Ground state of a quantum graph with two independent loops and three Dirichlet ends

The wires are AB, AC, AD, BG, CE, CF, EG, FG, BO, EO, FO of length 1. On each, the Hamiltonian is −d²/dx². At an end marked O, ψ = 0. At the vertices A to G, ψ is continuous and its outgoing slopes add up to zero. Bound the lowest level λ₁.

Bounds are rounded outwards (lower ones down, upper ones up), and the tabulated energies are rounded up. Gaps come from the printed bounds.

The total length is 11, and cutting AD would isolate a part from O, so rearrangement onto an interval with one free end gives λ₁ ≥ π²/484 ≥ 0.0203.

The torsion function w solves −w″ = 1. Its vertex values, named after the vertices, obey Σ(own − neighbour's)/ℓ = Σℓ/2, summed over a vertex's wires, of lengths ℓ:

6A − 2B − 2C − 2D = 3
−2A + 6B − 2G = 3
−2A + 6C − 2E − 2F = 3
−2A + 2D = 1
−2C + 6E − 2G = 3
−2C + 6F − 2G = 3
−2B − 2E − 2F + 6G = 3

So (A, B, C, D, E, F, G) = (368, 257, 323, 407, 242, 242, 286)/78.

wire | ℓ | w, with x from the first end | maximum | ∫w | ∫w²
AB | 1 | 184/39 − 12x/13 − x²/2 | 184/39 at A | 4.0897 | 16.8962
AC | 1 | 184/39 − x/13 − x²/2 | 184/39 at A | 176/39 | 20.3947
AD | 1 | 184/39 + x − x²/2 | 5.218 at D | 197/39 | 25.5377
BG | 1 | 257/78 + 34x/39 − x²/2 | 3.675 at x = 34/39 | 139/39 | 12.7157
CE | 1 | 323/78 − 7x/13 − x²/2 | 4.141 at C | 3.7051 | 13.8192
CF | 1 | 323/78 − 7x/13 − x²/2 | 4.141 at C | 3.7051 | 13.8192
EG | 1 | 121/39 + 83x/78 − x²/2 | 11/3 at G | 3.4679 | 12.0546
FG | 1 | 121/39 + 83x/78 − x²/2 | 11/3 at G | 3.4679 | 12.0546
BO | 1 | 257/78 − 109x/39 − x²/2 | 3.295 at B | 45/26 | 3.9016
EO | 1 | 121/39 − 203x/78 − x²/2 | 121/39 at E | 1.6346 | 3.4755
FO | 1 | 121/39 − 203x/78 − x²/2 | 121/39 at F | 1.6346 | 3.4755

For a positive function, the least value of −w″/w is a lower bound (Barta), so λ₁ ≥ 1/max w ≥ 0.1916. As a trial state, w gives λ₁ ≤ ∫w/∫w² ≈ 36.564/138.14, at most 0.2647.

A bound on λ₂ comes from the trace of the Green function. Between vertices it is the inverse R of the conductance matrix, and 39R has the lower triangle

A: 38
B: 17 23
C: 20 11 29
D: 38 17 20 77
E: 11 8 14 11 22
F: 11 8 14 11 9 22
G: 13 13 13 13 13 13 26

Setting ψ = 0 at all vertices lowers no level, and reduces Σ1/λₙ by T = Σℓ(Rᵤᵤ + Rᵤᵥ + Rᵥᵥ)/3 = (78 + 87 + 153 + 62 + 65 + 65 + 61 + 61 + 23 + 22 + 22)/117 = 233/39. It leaves the lowest levels π² and π². So 1/λ₁ ≤ T + 1/π², or λ₁ ≥ 0.1645, and 1/λ₂ ≤ T + 2/π² − 1/0.2647, or λ₂ ≥ 0.416.

With more digits, the energy of w is 36.5641/138.145 ≈ 0.26468, and its variance is 11/138.145 − 0.26468² ≈ 0.00957. Temple's bound is 0.26468 − 0.00957/(0.416 − 0.26468), so λ₁ ≥ 0.2014, above Barta's 0.1916. Each further step solves −v″ = w and replaces w by v. The table gives its energy and variance, and Temple's bound both with λ₂ ≥ 0.416 and with λ₂ ≥ 1, which an exact count of levels proves.

step | upper | variance | lower, with 0.416 | with 1 | smaller gap/upper | time so far
1 | 0.2647 | 0.00957 | 0.2014 | 0.2516 | 4.9% | <1 ms
2 | 0.2615715 | 0.0001342 | 0.26070 | 0.26138 | 0.073% | 2 ms
3 | 0.261414 | 8.4×10⁻⁶ | 0.261359 | 0.261402 | 0.0046% | 4 ms
4 | 0.261403305 | 5.6×10⁻⁷ | 0.26139968 | 0.26140254 | 0.00029% | 5 ms